Effective mass along ∇x from the ground state's density, in a hexagonal lattice with plane group p31m

In the infinite continuum, H = −∇² + (∇²√ρ)/√ρ has ground state √ρ, where

ρ = 1 + 0.3 C₁ − 0.15 C₂
C₁ = sin(2x − y) − sin(x − 2y) − sin(x + y)
C₂ = cos(3x − 2y) + cos(3x − y) + cos(2x − 3y) + cos(2x + y) + cos(x − 3y) + cos(x + 2y)

The coordinates are the phases of the reciprocal basis vectors, in which ∇² = ∂x² + ∂x∂y + ∂y². For small k along ∇x the lowest band is φ|k|². Bound φ = m/m*, which is also a mean-field condensate's superfluid fraction at this density.

Bounds are rounded outwards (lower ones down, upper ones up). Percentages come from the printed numbers.

For periodic u, the state √ρ exp(iκ(x + u)) has energy κ²J, where J = ⟨ρ|∇(x + u)|²⟩ is a mean over the cell. The best u is exact to order κ², so φ = min J. Subdividing the cell proves 0.09 ≤ ρ ≤ 1.91, so φ ≥ 0.09. By Cauchy–Schwarz, any conserved current also gives a lower bound. A uniform one gives φ ≥ 1/⟨1/ρ⟩ ≥ 0.70. At fixed x, ρ averages to 1, so no u(x) improves on φ ≤ 1.

Any u has a residual r = ∇·ρ∇(x + u), and correcting it would lower J by exactly ⟨r (−∇·ρ∇)⁻¹ r⟩. Replacing ρ there by its extremes puts the minimum between J − R/0.09 and J − R/1.91, where R = ⟨r (−∇²)⁻¹ r⟩. These 33 waves are needed, with −∇²f = tf:

wave | t | mean square
f₁ = cos(2x − y) − cos(x + y) | 3 | 1
f₂ = sin(3x − y) + sin(2x + y) | 7 | 1
f₃ = sin(3x − 2y) + sin(x + 2y) | 7 | 1
f₄ = sin(2x − 3y) − sin(x − 3y) | 7 | 1
f₅ = sin x | 1 | 1/2
f₆ = cos y − cos(x − y) | 1 | 1
f₇ = sin y + sin(x − y) | 1 | 1
f₈ = sin(2x − y) + sin(x + y) | 3 | 1
f₉ = cos 2y − cos(2x − 2y) | 4 | 1
f₁₀ = cos(3x − y) − cos(2x + y) | 7 | 1
f₁₁ = cos(3x − 2y) − cos(x + 2y) | 7 | 1
f₁₂ = cos(2x − 3y) − cos(x − 3y) | 7 | 1
f₁₃ = sin 3x | 9 | 1/2
f₁₄ = sin 3y + sin(3x − 3y) | 9 | 1
f₁₅ = sin(4x − 2y) + sin(2x + 2y) | 12 | 1
f₁₆ = cos(4x − y) − cos(3x + y) | 13 | 1
f₁₇ = cos(4x − 3y) − cos(x + 3y) | 13 | 1
f₁₈ = cos(3x − 4y) − cos(x − 4y) | 13 | 1
f₁₉ = sin 4x | 16 | 1/2
f₂₀ = cos 4y − cos(4x − 4y) | 16 | 1
f₂₁ = sin 4y + sin(4x − 4y) | 16 | 1
f₂₂ = cos(5x − 2y) − cos(3x + 2y) | 19 | 1
f₂₃ = cos(5x − 3y) − cos(2x + 3y) | 19 | 1
f₂₄ = cos(3x − 5y) − cos(2x − 5y) | 19 | 1
f₂₅ = sin(5x − y) + sin(4x + y) | 21 | 1
f₂₆ = sin(5x − 4y) + sin(x + 4y) | 21 | 1
f₂₇ = sin(4x − 5y) − sin(x − 5y) | 21 | 1
f₂₈ = sin 5x | 25 | 1/2
f₂₉ = sin 5y + sin(5x − 5y) | 25 | 1
f₃₀ = sin(6x − 3y) + sin(3x + 3y) | 27 | 1
f₃₁ = sin(6x − 2y) + sin(4x + 2y) | 28 | 1
f₃₂ = sin(6x − 4y) + sin(2x + 4y) | 28 | 1
f₃₃ = sin(4x − 6y) − sin(2x − 6y) | 28 | 1

∇x·∇C₁ = 1.5 f₁ and ∇x·∇C₂ = −2.5 f₂ − 2 f₃ − 0.5 f₄. So u = 0 has r = 0.45 f₁ + 0.375 f₂ + 0.3 f₃ + 0.075 f₄ and R = 0.45²×1/3 + 0.375²×1/7 + 0.3²×1/7 + 0.075²×1/7 ≈ 0.1013, giving −0.13 ≤ φ ≤ 0.95, which gains nothing from below. Next vary u in f₁, f₂, f₃ and f₄.

−∇·(C₁∇f₁) = (3/4) f₈ − (9/2) f₁₃ − (9/4) f₁₄ + 3 f₁₅
−∇·(C₂∇f₁) = (3/4) f₆ − (3/4) f₁₁ − (3/4) f₁₂ − (9/4) f₁₆ + (9/4) f₁₈ − 3 f₂₀ + (15/4) f₂₂ + (15/4) f₂₃
−∇·(C₁∇f₂) = 2 f₉ + (11/4) f₁₀ + (17/4) f₁₇ − (23/4) f₂₂
−∇·(C₂∇f₂) = (7/4) f₃ + (7/4) f₄ + (1/4) f₇ + 3 f₁₅ + 4 f₂₁ + (21/4) f₂₅ + (21/4) f₂₆ + (25/2) f₂₈ + (27/4) f₃₀ + 7 f₃₁
−∇·(C₁∇f₃) = −(5/4) f₆ − (11/4) f₁₂ + (17/4) f₁₆ − 5 f₂₀ − (23/4) f₂₃
−∇·(C₂∇f₃) = (7/4) f₂ − (7/4) f₄ − (1/4) f₇ + (3/4) f₈ + 8 f₁₉ + (21/4) f₂₅ + (21/4) f₂₇ + (25/4) f₂₉ + (27/4) f₃₀ + 7 f₃₂
−∇·(C₁∇f₄) = (5/4) f₆ + 2 f₉ + (11/4) f₁₁ + (17/4) f₁₈ + 5 f₂₀ + (23/4) f₂₄
−∇·(C₂∇f₄) = (7/4) f₂ − (7/4) f₃ + (1/2) f₅ − (3/4) f₈ + 3 f₁₅ − 4 f₂₁ + (21/4) f₂₆ − (21/4) f₂₇ + (25/4) f₂₉ + 7 f₃₃

With coefficients c₁, c₂, c₃ and c₄, J = 1 − 0.9 c₁ − 0.75 c₂ − 0.6 c₃ − 0.15 c₄ + 3 c₁² + 7 c₂² − 0.525 c₂c₃ − 0.525 c₂c₄ + 7 c₃² + 0.525 c₃c₄ + 7 c₄². Near its minimum, u = 0.15 f₁ + 0.06 f₂ + 0.04 f₃ + 0.01 f₄ has J ≈ 0.898 and
r = −0.031875 f₂ + 0.033125 f₃ + 0.01025 f₄ + 0.00075 f₅ + 0.028125 f₆ + 0.00075 f₇ − 0.030375 f₈ − 0.042 f₉ − 0.0495 f₁₀ − 0.025125 f₁₁ + 0.016125 f₁₂ + 0.2025 f₁₃ + 0.10125 f₁₄ − 0.1035 f₁₅ − 0.101625 f₁₆ − 0.0765 f₁₇ + 0.037875 f₁₈ + 0.048 f₁₉ − 0.0225 f₂₀ + 0.03 f₂₁ + 0.187875 f₂₂ + 0.153375 f₂₃ − 0.01725 f₂₄ + 0.07875 f₂₅ + 0.055125 f₂₆ + 0.023625 f₂₇ + 0.1125 f₂₈ + 0.046875 f₂₉ + 0.10125 f₃₀ + 0.063 f₃₁ + 0.042 f₃₂ + 0.0105 f₃₃.
Then R ≈ 0.01267 (its largest parts being 18% from f₁₃, 15% from f₂₂ and 9.8% from f₂₃), so 0.75 ≤ φ ≤ 0.90. The best u has the symmetry of ∇x·∇ρ, and all such waves up to a cutoff give:

symmetrized waves in u | J ≤ | φ ≥ | φ ≤ | width/(1 − φ) | time
14 with t ≤ 7 | 0.90 | 0.77 | 0.89 | 99% | 0.8 ms
34 with t ≤ 19 | 0.885 | 0.847 | 0.883 | 30% | 0.9 ms
78 with t ≤ 43 | 0.8800 | 0.8717 | 0.8796 | 6.5% | 5 ms
175 with t ≤ 97 | 0.87872 | 0.87803 | 0.87869 | 0.54% | 2 ms
376 with t ≤ 211 | 0.878615 | 0.878579 | 0.878613 | 0.028% | 14 ms

So 1.138157 ≤ m*/m ≤ 1.138202. Second order in ρ − 1 gives 1 − 0.1013, which is provably too high, by about 17% of 1 − φ.

Changing the modulation gives:

ρ | second order | certified φ
1 + 0.15 C₁ − 0.075 C₂ | 0.975 | [0.973, 0.974]
1 − 0.15 C₂ | 0.966 | [0.962, 0.963]
1 + 0.3 C₁ | 0.933 | [0.925, 0.926]